Error bounds on the quadrupole moment Θ_xx of 3-aminothiophene

3-Aminothiophene, C₄H₅NS, is the planar ring S–CH–C(NH₂)–CH–CH, numbered 1 to 5 in that order, with N6 on C3. The ring atoms lie on a circle in the yz plane, with z pointing from its centre to S1 and numbers increasing from +z towards +y, and outside bonds are radial (120° angles within substituents). It has S1–C2 = 1.73, C2–C3 = 1.40, C3–C4 = 1.43, C4–C5 = 1.38, C5–S1 = 1.71, C3–N6 = 1.38, C–H = 1.09 and N–H = 1.01 Å. Ĥ is the Coulomb Hamiltonian of 8 π electrons (44 more are frozen) in 6 orbitals: π₁² π₂² π₃² π₄² of Hartree–Fock (RHF) in cc-pVDZ, and the 2 virtual π combinations closest to the STO-3G space. Its rounded integrals define a finite-basis problem, not the continuum one. Energies are in mEh, with totals counted from E(RHF) = −606.337 Eh. The Fock levels are π₁ −537 (26% on C3), π₂ −448 (49% on N6), π₃ −327 (36% on C4), π₄ −277 (29% on C2), π₅ 228 (37% on C5) and π₆ 377 (43% on C3). Percentages are uncertified weights of orbitals on atoms and, below, of vectors in excitations i → a of the RHF determinant (only the largest are listed).

ψ is the lowest of 105 ¹A′ states (in Cs), and A is the quadrupole moment Θ_xx, ½Σq(3x² − r²) over all charges q, about the centre of nuclear charge (in ea₀²). Operators are projected on these states. Atomic orbitals are the valence STO-3G functions, projected on the active orbitals and Löwdin-orthogonalized. Enclose ⟨A⟩ in ψ from the means E, a and standard deviations σ, Δ of Ĥ, A in trial states φ: the normalized Møller–Plesset wavefunctions through a given order. A sharp floor under the second level may be used. Bounds are rounded outwards. Widths are taken from the printed bounds; other table entries, intermediate steps and diagnostics use unrounded values.

As an exception, ratios quoted in the text come from the printed numbers. Bounds on sin θ and the margin after ± are rounded up, and the worst-case cos θ down.

The one-electron matrix of A has the rounded eigenvalues 0.04, 1.24, 1.71, 2.56, 3.56, 9.04, and the nuclei and frozen electrons add −34.52. Filling the unrounded ones from either end with 4 pairs gives A₋ = −23.5 ≤ A ≤ A₊ = −0.7. Shell by shell, RHF gives −34.520 (nuclei and frozen electrons) + 2×2.446 (π₁) + 2×5.269 (π₂) + 2×1.919 (π₃) + 2×3.238 (π₄) ≈ −8.78. The determinant's Δ² = 2×1.46² (π₂ → π₆) + 2×0.973² (π₁ → π₆) + 2×0.756² (π₃ → π₅) + 2×0.700² (π₁ → π₅) + 2×0.667² (π₂ → π₅) + 2×0.377² (π₄ → π₅) + … ≈ 3.12², and its σ² = 186² is 14% π₃² → π₅², 10% π₄² → π₅² and 9.1% π₃ π₄ → π₅ π₆. The second ¹A′ level (51% π₄ → π₅), rounded down, is β = 235. A verified Cholesky factorization of Ĥ − β plus a rank-one term proves that only ψ lies below it (this step needs the whole matrix, and is not timed below).

Write ψ = φ cos θ + χ sin θ, with χ ⊥ φ. Any admixture of levels above β adds to the spread of φ's energy, so (Temple, Eckart) tan θ ≤ σ/(β − E), which for order 1 is 76.65/(235 + 35.9): at worst, sin θ = 0.2723 and cos θ = 0.9622. If B ⪰ 0 has mean b in φ, Cauchy–Schwarz gives ⟨B⟩ ≥ ⟨ψ|B|φ⟩²/b ≥ (b cos θ − Δ sin θ)²/b for a positive bracket (Weinhold). Here a = −8.73 and Δ = 3.033. For B = A + 23.5 the bracket is 14.77×0.9622 − 3.033×0.2723 = 13.39, so ⟨A⟩ ≥ −23.5 + 13.39²/14.77 ≈ −11.4. For B = −0.7 − A the bracket is 8.03×0.9622 − 3.033×0.2723 = 6.90, so ⟨A⟩ ≤ −0.7 − 6.90²/8.03 ≈ −6.6. Without Δ, the bound a ± (A₊ − A₋) sin θ = −8.73 ± 6.21 is 2.6 times as wide.

The same steps for each trial state, with the milliseconds taken to find it, give:
φ | dimension | ms | E | σ | a | Δ | sin θ ≤ | lower | upper
RHF | 1 | <0.1 | 0.0 | 186 | −8.78 | 3.12 | 0.622 | −17.3 | −3.0
order 1 | 45 | <0.1 | −35.9 | 76.7 | −8.73 | 3.03 | 0.273 | −11.4 | −6.6
order 2 | 105 | 0.1 | −42.4 | 37.6 | −8.69 | 3.03 | 0.135 | −9.8 | −7.7
order 3 | 105 | 0.2 | −43.9 | 19.4 | −8.66 | 3.03 | 0.0694 | −9.15 | −8.20
order 4 | 105 | 0.2 | −44.3 | 10.0 | −8.64 | 3.03 | 0.0359 | −8.88 | −8.40
order 6 | 105 | 0.2 | −44.4 | 2.55 | −8.62 | 3.03 | 0.00914 | −8.68 | −8.55
order 8 | 105 | 0.3 | −44.4 | 0.587 | −8.611 | 3.03 | 0.00210 | −8.624 | −8.597

The RHF value, −8.7755, is first excluded by order 6, and order 8 proves that correlation in this space raises ⟨A⟩ by 0.151 to 0.179 ea₀². The width at order 8 is 16% of 0.166, the distance from RHF's −8.775 to the uncertified true −8.609.

Diagonalization (uncertified) gives E₀ = −44.44 and ⟨A⟩ = −8.6095, and locates the slack. For some of the trial states, the table compares the bound on sin θ that an exact E₀ would allow with the true value, and then shows what the error χ is made of and how much it changes ⟨A⟩:
φ | E − E₀ | Eckart's √((E − E₀)/(β − E₀)) | true sin θ | χ | cosine of χ and (A − a)φ | linear term, sin 2θ ⟨χ, Aφ⟩ | ⟨A⟩ − a
order 1 | 8.5 | 0.18 | 0.12 | 87% doubles | 0.13 | 0.092 | 0.12
order 2 | 2.1 | 0.087 | 0.059 | 77% doubles | 0.21 | 0.077 | 0.085
order 3 | 0.54 | 0.044 | 0.030 | 69% doubles | 0.25 | 0.047 | 0.049
order 4 | 0.14 | 0.023 | 0.016 | 63% doubles | 0.27 | 0.026 | 0.026
order 6 | 0.0084 | 0.0055 | 0.0038 | 57% doubles | 0.27 | 0.0062 | 0.0063

At order 2, the bound on sin θ is 2.3 times the truth: it allows for an error only 279 above E₀, while the root-mean-square excitation is 638. For order 2, (A − a)φ is 93% singles and χ mainly doubles, and taking the two as parallel overstates the linear term 4.8-fold.

With order 8's sin θ ≤ 0.00210, other observables are bounded too:
observable | range | RHF | a | Δ | lower | upper
C3–C4 spin correlation, the scalar product of the π spins on the two atoms | [−0.75, 0.25] | −0.0879 | −0.1246 | 0.351 | −0.1261 | −0.1231
occupation of π₅, the number of electrons in that orbital | [0, 2] | 0 | 0.0767 | 0.352 | 0.0751 | 0.0782